Temple's bound by hand for the lowest S level of charges −2, −1, +8 with masses 2, 3, ∞

Particles 1, 2 and 3 have charges −2, −1, +8 and masses 2, 3, ∞, and move in continuous space. With ħ = 1,
H = p₁²/4 + p₂²/6 − 16/r₁ − 8/r₂ + 2/r₁₂,
where r₁ and r₂ are measured from particle 3.
The S sector has L = 0 and even parity. Its continuum starts at E∞ = −256, the 1s energy of the pair (1, 3). Enclose its lowest level E₁ with a single exponential, relative to the binding energy B = E∞ − E₁.

Bounds are rounded outwards (lower ones down, upper ones up). Gaps and the final percentages come from the printed numbers.

The next level. Removing the positive term 2/r₁₂ lowers the first levels to −352 (1s1s), −280 (1s2s) and −800/3 (1s3s). On 1s1s and 1s2s, r₁₂ has the matrix D ≈ [0.08040, −0.02021; −0.02021, 0.2552], and by Cauchy–Schwarz 1/r₁₂ is at least the operator that is D⁻¹ on them and 0 elsewhere (Bazley's projection). Adding 2D⁻¹ to their energies gives [−326.62, 2.01; 2.01, −272.00], with eigenvalues −326.69 and −271.93. 1s3s and the higher states stay put, so, rounding down, E₂ ≥ −272. With no level in between, (H − E₁)(H + 272) ≥ 0, which is Temple's E₁ ≥ ⟨H⟩ − σ²/(−272 − ⟨H⟩) for a state with ⟨H⟩ < −272 and variance σ².

An uncorrelated function. Take φ = exp(−31.5r₁ − 22.5r₂), with θᵢ the angle at particle i:
Hφ/φ = −332.4375 − 0.25/r₁ − 0.5/r₂ + 2/r₁₂.
Here ⟨1/r₁⟩ = 31.5, ⟨1/r₂⟩ = 22.5 and ⟨1/r₁₂⟩ = 6265/384, so ⟨H⟩ ≈ −332.438 − 7.875 − 11.250 + 32.630 = −318.933, which rounds up to −318.93. Also ⟨1/r₁₂²⟩ = 407925/64 − (4501875/256) ln(7/5) ≈ 456.8, ⟨1/r₁²⟩ = 1984.5, ⟨1/(r₁r₁₂)⟩ = 585.703125, ⟨1/r₂²⟩ = 1012.5 and ⟨1/(r₂r₁₂)⟩ = 467.578125. The covariances of 1/r₁, 1/r₂ and 1/r₁₂ are
[992.3, 0, 71.78; 0, 506.3, 100.5; 71.78, 100.5, 190.6].
Weighted by the coefficients in Hφ/φ, the diagonal gives 62 + 127 + 762 and the cross terms −273, so σ² ≈ 678. Subtracting 678/46.93 gives −333.4 ≤ E₁ ≤ −318.93.

A correlated function. Take φ = exp(−32r₁ − 23.5r₂ + 1.5r₁₂):
Hφ/φ = −16751/48 − 1/(6r₂) + 0.75/r₁₂ + 24 cos θ₁ + 11.75 cos θ₂.
Here ⟨1/r₂⟩ ≈ 22.399, ⟨1/r₁₂⟩ ≈ 15.743, ⟨cos θ₁⟩ ≈ 0.53885 and ⟨cos θ₂⟩ = 14339/19542, so ⟨H⟩ ≈ −348.979 − 3.733 + 11.807 + 12.932 + 8.622 = −319.351, which rounds up to −319.35. The covariances of 1/r₂, 1/r₁₂, cos θ₁ and cos θ₂ are
[512, 98.1, 3.06, −3.35; 98.1, 174, −1.16, −1.58; 3.06, −1.16, 0.233, −0.0493; −3.35, −1.58, −0.0493, 0.139].
Weighted by the coefficients in Hφ/φ, the diagonal gives 14.2 + 97.9 + 134.2 + 19.2 and the cross terms −133.3, so σ² ≈ 132.2. Subtracting 132.2/47.35 gives −322.15 ≤ E₁ ≤ −319.35.

For scale, a separate calculation with 91 Hylleraas terms gives −319.72405 ≤ E₁ ≤ −319.72365, whose upper end gives B ≈ 63.7. These are several choices of exp(−αr₁ − βr₂ + γr₁₂), some tuned on a coarse grid:
choice | α, β, γ | E₁ ≤ | σ² | E₁ ≥ | gap/B
hydrogenic | 32, 24, 0 | −317.85 | 832 | −336.0 | 0.28
tuned for ⟨H⟩ at γ = 0 | 31.5, 21, 0 | −319.18 | 762 | −335.4 | 0.25
tuned for Temple at γ = 0 | 31.5, 22.5, 0 | −318.93 | 678 | −333.4 | 0.23
tuned for ⟨H⟩ | 32, 22, 1.2 | −319.56 | 216.5 | −324.12 | 0.072
tuned for Temple | 32, 23.5, 1.5 | −319.35 | 132.2 | −322.15 | 0.044
exact cusps | 32, 24, 2.4 | −318.99 | 315.4 | −325.71 | 0.11

One more term, ψ = (1 + t f) exp(−32r₁ − 23.5r₂ + 1.5r₁₂), with t chosen for the lower bound:
f | t | E₁ ≤ | σ² | E₁ ≥ | gap/B
r₁₂² | −2.4 | −319.229 | 115 | −321.67 | 0.038
r₁r₂ cos θ₃ | 7.5 | −319.426 | 88.9 | −321.31 | 0.030
(r₁ − r₂)² | 0.91 | −319.382 | 126.43 | −322.06 | 0.042
r₂² | 8.6 | −319.58 | 113.25 | −321.97 | 0.038
The table leaves out f = r₁₂, r₁r₂, r₁, r₂ and (r₁₂ − r₂), each of which removes under 3% of the lower bound's error. For f = r₁r₂ cos θ₃, in Lehmann's form, E₁ ≥ −272 + ‖(H + 272)ψ‖²/⟨ψ|H + 272|ψ⟩ ≈ −272 − (2374.4 − 10.174t + 0.63157t²)/(47.351 + 0.010595t − 0.0017337t²), which at t = 7.5 is at least −321.31.

Measured from −319.72365, that function's upper bound is 0.47% of B higher and its lower bound 2.5% lower, against 51% without repulsion. Bazley's small matrix itself gives E₁ ≥ −326.7, which is 11% lower.